Boundary terms in a cluster bound for the extended Hubbard model of poly(2,5-thienylene ketone)

An infinite chain of C5H2OS units is modelled by one π orbital on each of the sites A, B, C, D, F (carbon); E (sulfur); G (carbonyl oxygen). Each cell's bonds, with the far end's cell offset in brackets, are of five types:
  α: A–B, C–D, with t = 2.6
  β: F–G, with t = 2.6
  γ: B–C, with t = 2.2
  δ: D–F, F–A(1), with t = 2.2
  ζ: A–E, D–E, with t = 1.7
Coordination numbers are 3 for A, D and F, 2 for B, C and E, and 1 for G.

  H = Σ_bonds [−t T_ij + V q_i q_j] + Σ_sites [(U/2) q_i² + ε q_i],

with T_ij = Σ_σ (c†_iσ c_jσ + h.c.) and q_i = n_i − Z_i. Here V = 5 and U = 11; ε = 0, Z = 1 on A, B, C, D and F; ε = 0, Z = 2 on E; ε = −2.4, Z = 1 on G. Energies are in eV. There are n = 8/7 electrons per site, or 8 per cell, and e is the ground-state energy per site.

Take the cluster B0 C0 D0 E0 F0 G0, with sites numbered 1 to 6 in that order. Sites are named by position, so B1 is site B of cell 1. Which equalities between the means of equivalent operators raise its lower bound on e most, once the weights of H's own terms are optimized?

Bounds are rounded outwards (lower ones down, upper ones up). Gaps and percentages come from the printed numbers.

Averaging a ground state over the lattice's symmetries keeps its energy and gives equivalent terms equal means. The equivalent sites are A ~ D and B ~ C. So if a cluster operator h has the same total coefficient, for each type of term, as one cell of H − μ Σ q_i, then 7e = ⟨h⟩, which is at least the lowest level λ of h over all sectors of particle number and Sᶻ. Each bound has its own best μ, and a cluster's means refer to a mixture of the lowest states of h with the right density. The cluster has the bonds α 23, β 56, γ 12, δ 35, ζ 34. Equal weights give
  h = −5.2 T_23 − 2.6 T_56 − 2.2 T_12 − 4.4 T_35 − 3.4 T_34 + 11 q_3² + 5.5(q_1² + q_2² + q_4² + q_5² + q_6²) + 10(q_2 q_3 + q_3 q_4 + q_3 q_5) + 5(q_1 q_2 + q_5 q_6) − 2.4 q_6 − μ[(q_1 + q_2 + q_4 + q_5 + q_6) + 2 q_3],
and e ≥ −2.1061 at μ ≈ −1.71. The largest sector has 400 states. Some of the means that should agree are (uncertified)
  q_1² 0.142, q_2² 0.408;
  q_1 0.018, q_2 0.003.
The optimized weights, at μ = −0.62, round to
  h = −5.2 T_23 − 2.6 T_56 − 2.2 T_12 − 4.4 T_35 − 3.4 T_34 + 11 q_3² + 1.16 q_1² + 9.84 q_2² + 5.5 q_4² + 5.5 q_5² + 5.5 q_6² + 10 q_2 q_3 + 5 q_5 q_6 + 5 q_1 q_2 + 10 q_3 q_5 + 10 q_3 q_4 − 1.78 q_6 + 1.24 q_3 + 1.01 q_1 + 0.23 q_2 + 0.62 q_4 + 0.62 q_5.
With 0, 1, 2, … electrons the lowest levels are about 102.44, 50.63, 18.39, 5.73, −3.79, −9.72, −14.128, −14.122, −12.09, −5.85, 5.78, 27.98, 64.32. The proved minimum gives e ≥ −14.1283/7 ≥ −2.0184. A separate certificate, not shown, has less rounded coefficients, and its own minimum over all particle numbers gives −2.0176.

Upper bounds come from trial states. Uncorrelated sites, filled at random so as to minimize just the on-site terms, have energy 0. A Hartree–Fock state (local spins up to 0.17, hardly any net spin) gives e ≤ −1.4648. Matrix-product states of bond dimension 16, 40 and 100 give e ≤ −1.7955, −1.8014 and −1.8015. A gap is the distance from a lower bound to −1.8015, relative to the energy 1.8015 gained over the uncorrelated sites.

If operators O₁ and O₂ are equivalent in the lattice, a multiple of O₁ − O₂ may be added to h, and the best one forces ⟨O₁⟩ = ⟨O₂⟩. We write S_i for the spin at i, X_ij = Σ_σ (c†_iσ c_jσ + h.c.)(n_i,−σ − ½), Y_ij = Σ_σ (c†_iσ c_jσ + h.c.)(n_i,−σ − n_j,−σ)², S_ij = ½ c†_i σ c_j + h.c. (σ being the Pauli matrices) and R_kij = c†_k↑ c†_k↓ (c_i↓ c_j↑ + c_j↓ c_i↑) + h.c. For the five types of operator whose means disagree most, among simple ones on up to three orbitals, imposing just the most violated relation gives
  q_1 q_4² − q_2 q_4², with mean 0.169: e ≥ −1.9855;
  q_2 q_4 − q_1 q_4, with mean 0.168: e ≥ −1.9838;
  X_24 − X_14, with mean 0.114: e ≥ −2.0013;
  q_1² T_24 − q_2² T_14, with mean 0.102: e ≥ −2.0100;
  T_24 − T_14, with mean 0.078: e ≥ −2.0167.
Each step below makes such trials and keeps the best, reoptimizing all coefficients. An arrow is a translation, and ~ another symmetry.
step | O₁ | O₂ | their sites | ⟨O₁⟩, ⟨O₂⟩ before | both after | lower bound | its rise as a share of the starting gap
1 | q_2 q_4 | q_1 q_4 | C0 E0 ~ B0 E0 | 0.071, −0.097 | 0.002 | −1.9838 | 16%
2 | S_1·S_4 | S_2·S_4 | B0 E0 ~ C0 E0 | 0.016, −0.050 | −0.013 | −1.9699 | 6.4%
3 | X_42 | X_41 | E0 C0 ~ E0 B0 | −0.117, −0.154 | −0.134 | −1.9689 | 0.5%
4 | R_124 | R_214 | B0 C0 E0 ~ C0 B0 E0 | −0.054, −0.081 | −0.069 | −1.9678 | 0.5%
5 | X_12 | X_21 | B0 C0 ~ C0 B0 | −0.006, −0.037 | −0.023 | −1.9673 | 0.2%
6 | S_1·S_24 | S_2·S_14 | B0 C0 E0 ~ C0 B0 E0 | 0.097, 0.086 | 0.091 | −1.9669 | 0.2%
7 | Y_14 | Y_24 | B0 E0 ~ C0 E0 | −0.158, −0.168 | −0.164 | −1.9665 | 0.2%
8 | q_1² q_4² | q_2² q_4² | B0 E0 ~ C0 E0 | 0.077, 0.073 | 0.074 | −1.9663 | 0.1%
9 | q_1 q_2² | q_2 q_1² | B0 C0 ~ C0 B0 | 0.001, −0.004 | −0.002 | −1.9661 | 0.1%

At step 2 the largest mismatch, 0.153 between Y_14 and Y_24, would have gained 0.0081, against 0.0139 for the one kept.

Optimizing the weights of H's terms imposes 2 relations and gives −2.0176. Whole families, with P_ij = c†_i↑ c†_i↓ c_j↓ c_j↑ + h.c., add to that:
family | more relations | lower bound | share of that gap closed
+ q_i q_j² | 3 | −1.9789 | 18%
+ q_i q_j | 1 | −1.9838 | 16%
+ X_ij | 3 | −1.9919 | 12%
+ q_k² T_ij | 1 | −2.0100 | 3.5%
+ S_i·S_j | 1 | −2.0103 | 3.4%
+ q_i² q_j² | 1 | −2.0124 | 2.4%
+ R_kij | 1 | −2.0148 | 1.3%
+ Y_ij | 1 | −2.0158 | 0.8%
+ q_k T_ij | 1 | −2.0159 | 0.8%
+ q_k S_i·S_j | 1 | −2.0165 | 0.5%
+ T_ij | 1 | −2.0167 | 0.4%
+ P_ij | 1 | −2.0172 | 0.2%
+ the families on up to two orbitals together | 12 | −1.9674 | 23%
+ the families on up to three orbitals together | 18 | −1.9654 | 24%
The first eight families' largest mismatches at the optimized weights are q_1 q_4² 0.099 against q_2 q_4² −0.070; q_2 q_4 0.071 against q_1 q_4 −0.097; X_24 0.019 against X_14 −0.095; q_1² T_24 −0.071 against q_2² T_14 −0.173; S_1·S_4 0.015 against S_2·S_4 −0.033; q_1² q_4² 0.145 against q_2² q_4² 0.124; R_214 −0.058 against R_124 −0.120; Y_14 −0.095 against Y_24 −0.165.
The families q_k² S_i·S_j and S_k·S_ij, with two relations in all, gain next to nothing alone and have no row. The last row took 0.4 s from a warm start, and the nine chosen relations reach 99% of its gain over their starting point.

The gap 0.1639 of the best bound splits among the terms of H by the difference of their uncertified means:
term | coefficient per site | mean in the bound | in the best trial state | part of the gap
q_i² on A and D | 11/7 | 0.4236 | 0.3988 | −0.0390
q_i² on B and C | 11/7 | 0.3623 | 0.3578 | −0.0071
q_i² on E | 11/14 | 0.2004 | 0.2629 | 0.0491
q_i² on F | 11/14 | 0.4388 | 0.4213 | −0.0138
q_i² on G | 11/14 | 0.2998 | 0.3913 | 0.0719
q_i on G | −12/35 | 0.2053 | 0.2822 | −0.0264
T_ij on α bonds | −26/35 | 1.1661 | 1.4625 | −0.2202
q_i q_j on α bonds | 10/7 | −0.2082 | −0.2531 | −0.0641
T_ij on β bonds | −13/35 | 1.2738 | 1.5974 | −0.1202
q_i q_j on β bonds | 5/7 | −0.2391 | −0.3477 | −0.0776
T_ij on γ bonds | −11/35 | 1.2641 | 0.8542 | 0.1288
q_i q_j on γ bonds | 5/7 | −0.2166 | −0.1421 | 0.0532
T_ij on δ bonds | −22/35 | 1.0994 | 0.5298 | 0.3580
q_i q_j on δ bonds | 10/7 | −0.2400 | −0.1470 | 0.1329
T_ij on ζ bonds | −17/35 | 0.6573 | 0.6845 | −0.0132
q_i q_j on ζ bonds | 10/7 | −0.1086 | −0.1425 | −0.0484

Result: −1.9654 ≤ e ≤ −1.8015 eV, a gap of 9.1%. The lower bound comes from adding the families on up to three orbitals together, by a separate certificate that is not shown. The best mean-field energy found, −1.4648, is too high by 0.3367 to 0.5006.